A one-dimensional cluster A₂BC with contact forces

The real line holds two bosons A of mass 4, one particle B of mass 5 and a fixed centre C. H = Σpᵢ²/2mᵢ + Σgᵢⱼδ(xᵢ − xⱼ) over six pairs (ħ = 1), where g(AA) = −1, g(AB) = 0, g(AC) = −1 and g(BC) = −4. Is A₂BC stable, and where is the bottom E of its spectrum?

Decimal bounds, including those on the margin of stability, are rounded outwards (lower ones down, upper ones up). Percentages come from the printed bounds.

A pair of reduced mass μ has the cusp exp(−κ|x|), with κ = −μg: κ(AA) = 1 × 2 = 2, κ(AB) = 0 × 20/9 = 0, κ(AC) = 1 × 4 = 4 and κ(BC) = 4 × 5 = 20. So A₂ is bound at −½ × 2 × 1 = −1, AC is bound at −½ × 4 × 1 = −2 and BC is bound at −½ × 20 × 4 = −40.

Share each particle's kinetic energy equally among its attractive pairs (two for A, one for B), which then have reduced masses μ(AA) = 4, μ(AC) = 8 and μ(BC) = 5. That gives E ≥ −Σμg²/2 = −50.

Barta: E is at least the least Hψ/ψ of any positive ψ. The product ψ of the six cusps cancels every δ, and decays in each gap at the rate a = Σκ of the pairs spanning it. With vᵢ = −∂ᵢ ln ψ/mᵢ, the six orderings up to reflection have
ordering | a | v | Hψ/ψ = −Σ½mv² | probability
AABC | 6, 8, 28 | −3/2, −1/2, −4, 0 | −9/2 − 1/2 − 40 = −45 | 3/14
AACB | 6, 8, 20 | −3/2, −1/2, 0, 4 | −9/2 − 1/2 − 40 = −45 | 3/10
ABAC | 6, 26, 28 | −3/2, −4, −1/2, 0 | −9/2 − 40 − 1/2 = −45 | 6/91
ABCA | 6, 26, 6 | −3/2, −4, 0, 3/2 | −9/2 − 40 − 9/2 = −49 | 4/13
ACAB | 6, 26, 20 | −3/2, 0, 3/2, 4 | −9/2 − 9/2 − 40 = −49 | 6/65
BAAC | 20, 26, 28 | −4, −3/2, −1/2, 0 | −40 − 9/2 − 1/2 = −45 | 9/455
The least value, in ABCA and ACAB, proves E ≥ −49. The probabilities go as 1/Πa, and averaging gives E ≤ −233/5 = −46.6000.

The v need not be a gradient. Squaring ∂ᵢ + mᵢvᵢ proves E ≥ −max Σ½mv² whenever the separation speeds of two neighbours, before and after their exchange, add up to at least −2g: 2 for AA, 0 for AB, 2 for AC and 8 for BC. The centre C keeps v = 0. The optimum rounds to this, with v reversed and negated in mirror images.
ordering | v | Σ½mv²
AABC | −1.7, −0.7, −4, 0 | 46.76
AACB | −1.7, −0.7, 0, 4 | 46.76
ABAC | −1.56, −4.04, −0.74, 0 | 46.7664
ABCA | −1.33, −4, 0, 1.26 | 46.713
ACAB | −1.42, 0, 1.3, 3.97 | 46.81505
BAAC | −4.06, −1.58, −0.58, 0 | 46.8746
In ABCA, for instance, AB has −2.67 + 2.67 = 0 with BACA, BC has 4 + 4 = 8 with ACBA and CA has 1.26 + 0.74 = 2 with ABAC. Hence E ≥ −46.8746.

For an upper bound, let the rate in a gap depend freely on the two groups that it separates: a = 5.9 for A–ABC, 20.1 for B–A₂C, 28.6 for C–A₂B, 8.7 for A₂–BC and 25.8 for AB–AC.
ordering | probability, rounded to sum to 1 | v | Σ½mv² | contacts Σga
AABC | 0.2011 | −1.475, −0.7, −3.98, 0 | 44.93 | −5.9 − 114.4 = −120.3
AACB | 0.2861 | −1.475, −0.7, 0, 4.02 | 45.73 | −5.9 − 8.7 − 80.4 = −95
ABAC | 0.0678 | −1.475, −3.98, −0.7, 0 | 44.93 | −28.6
ABCA | 0.3286 | −1.475, −3.98, 0, 1.475 | 48.30 | −103.2 − 5.9 = −109.1
ACAB | 0.0965 | −1.475, 0, 1.425, 4.02 | 48.81 | −5.9 − 25.8 = −31.7
BAAC | 0.0199 | −4.02, −1.425, −0.7, 0 | 45.44 | −25.8 − 28.6 = −54.4
The unrounded entries give E ≤ −46.6506, and sums of 3, 8 and 24 such functions, with identical particles told apart and then symmetrized, give −46.6657, −46.6917 and −46.6960 (0.53 s).

Against E ≤ −46.6960, relative gaps are 7.1% for shared kinetic energy, 4.9% for Barta and 0.12% for the unrounded v, whose bound is −46.7507 (70 ms). Uncertified, the optimum's multipliers (and the trial state) give probability 0.375 (0.349) to ABCA, 0.263 (0.276) to AACB and 0.178 (0.190) to AABC, the trial state's three likeliest orderings, while ⟨δ⟩ is 3.52 (3.43) for AA, 4.10 (4.08) for AB, 4.99 (4.97) for AC and 20.00 (20.00) for BC.

The same bound on the fragments gives thresholds of −42 for A + ABC, −41 for A₂ + BC, at least −6.7600 for B + A₂C, −2 for AB + AC and at least −1.0001 for C + A₂B. So A₂BC is stable, by at least 4.6960 and at most 4.7507, against A + ABC.